Nucleation of superconductivity at a surface in a uniform magnetic field

The linearized Ginzburg–Landau operator H = −∂²/∂x² + (−i∂/∂y − A(x))² + V(x) acts in the continuum half-plane, with ∂ψ/∂x = 0 at x = 0. The field B = A′ is 1 for 0 < x < 1.5 and 1 for x > 1.5, and A(0) = 0. V is −0.5 for 0 < x < 1.5, and otherwise 0. Enclose E, the bottom of the spectrum.

Bounds are rounded outwards (lower ones down, upper ones up), and the least values of G and the parabolas' minima are rounded down. Gaps come from the printed numbers.

Here A = x and x in turn. For ψ = e^(iky)f(x), the potential for f is (A − k)² + V, with lowest level E(k).

From above, take f = 55 − 12x − 4x² on 0 < x < 2.5, and 0 elsewhere.
x | ∫f² | ∫f′² | ∫Af² | ∫A²f²
0 to 1.5 | 28653/10 | 504 | 68787/40 | 421191/280
1.5 to 2.5 | 4208/15 | 2368/3 | 7408/15 | 92444/105
The best k is ⟨A⟩ ≈ 0.7036, with energy 0.4111 + 0.7580 − 0.4951 − 0.4554 (the last from V), so E ≤ 0.219.

At k = 0.7, for any continuous F, expanding ∫(f′ + Ff)² ≥ 0 bounds E(k) by the least of G = F′ − F² + (A − 0.7)² + V.
x | F | G | least
0 to 0.25 | 0.32x | 0.31 − 1.4x + 0.8976x² | 0.016
0.25 to 0.5 | −0.05 + 0.52x | 0.5075 − 1.348x + 0.7296x² | 0.015
0.5 to 0.75 | −0.11 + 0.64x | 0.6179 − 1.2592x + 0.5904x² | 0.005
0.75 to 1 | −0.17 + 0.72x | 0.6811 − 1.1552x + 0.4816x² | 0.007
1 to 1.25 | −0.21 + 0.76x | 0.7059 − 1.0808x + 0.4224x² | 0.014
1.25 to 1.5 | −0.21 + 0.76x | 0.7059 − 1.0808x + 0.4224x² | 0.014
1.5 to 1.75 | 0.57 + 0.24x | 0.4051 − 1.6736x + 0.9424x² | 0.015
1.75 to 2 | 1.2 − 0.12x | −1.07 − 1.112x + 0.9856x² | 0.002
above 2 | −1.04 + x | 0.4084 + 0.68x | 1.768
The boundary term has the right sign, as F(0) = 0 ≥ 0, so E(0.7) ≥ 0.002, against an uncertified estimate of 0.136.

Outside −2.5 ≤ k ≤ 4, |A − k| ≥ 2.5 for 0 ≤ x ≤ 1.5. Any zero of A − k then has 2.5 magnetic lengths of uniform field on each side. Cut out with Neumann ends, that oscillator starts above 0.98|B|, and the potential is higher everywhere else, so E(k) ≥ 0.98. In between, E(k) − k² is a minimum of functions linear in k, so it's concave and lies above its chords. Fine step potentials bound E(k) at each node:
k | E(k) ≥ | parabola below E back to the last node (rounded) | its minimum
−2.5 | 8.966 | – | –
0.3 | 0.258 | k² − 0.9100k + 0.4410 | 0.258 at 0.3
0.6 | 0.144 | k² − 1.2800k + 0.5520 | 0.144 at 0.6
0.7 | 0.136 | k² − 1.3800k + 0.6120 | 0.135 at 0.69
0.76 | 0.138 | k² − 1.4267k + 0.6447 | 0.135 at 0.713
1 | 0.190 | k² − 1.5433k + 0.7333 | 0.137 at 0.77
1.4 | 0.404 | k² − 1.8650k + 1.0550 | 0.190 at 1
2.4 | 0.926 | k² − 3.2780k + 3.0332 | 0.346 at 1.64
4 | 0.999 | k² − 6.3544k + 10.4165 | 0.321 at 3.18
The weakest stretch, 0.7 to 0.76, gives E ≥ 0.135.

Finite elements at k = 0.709 give E ≤ 0.136430. Adding nodes where the bound is weakest, with each E(k) bounded to five places:
nodes | weakest k | lower | gap/max abs(B) | seconds
2 | 1.36 | −6.0 | 6.1 | 0.5
4 | 0.50 | −0.06 | 0.20 | 0.8
7 | 0.76 | 0.1328 | 0.0036 | 1
10 | 0.71 | 0.136339 | 9.1e-5 | 2
With 10 nodes, the parabolas stay above the unrounded upper bound outside [0.6, 0.72], so any minimizing k lies there.

At k = 0.709, ⟨x⟩ ≈ 0.71, ⟨(A − k)²⟩ ≈ 0.256 and E″ ≈ 1.4, and the regions hold 0.9202 and 0.0798 of the state (uncertified). The band dips at least 0.863 below the bulk Landau level 1. The commutator bound H ≥ B + V ≥ 0.5 is false here, as it omits a boundary term.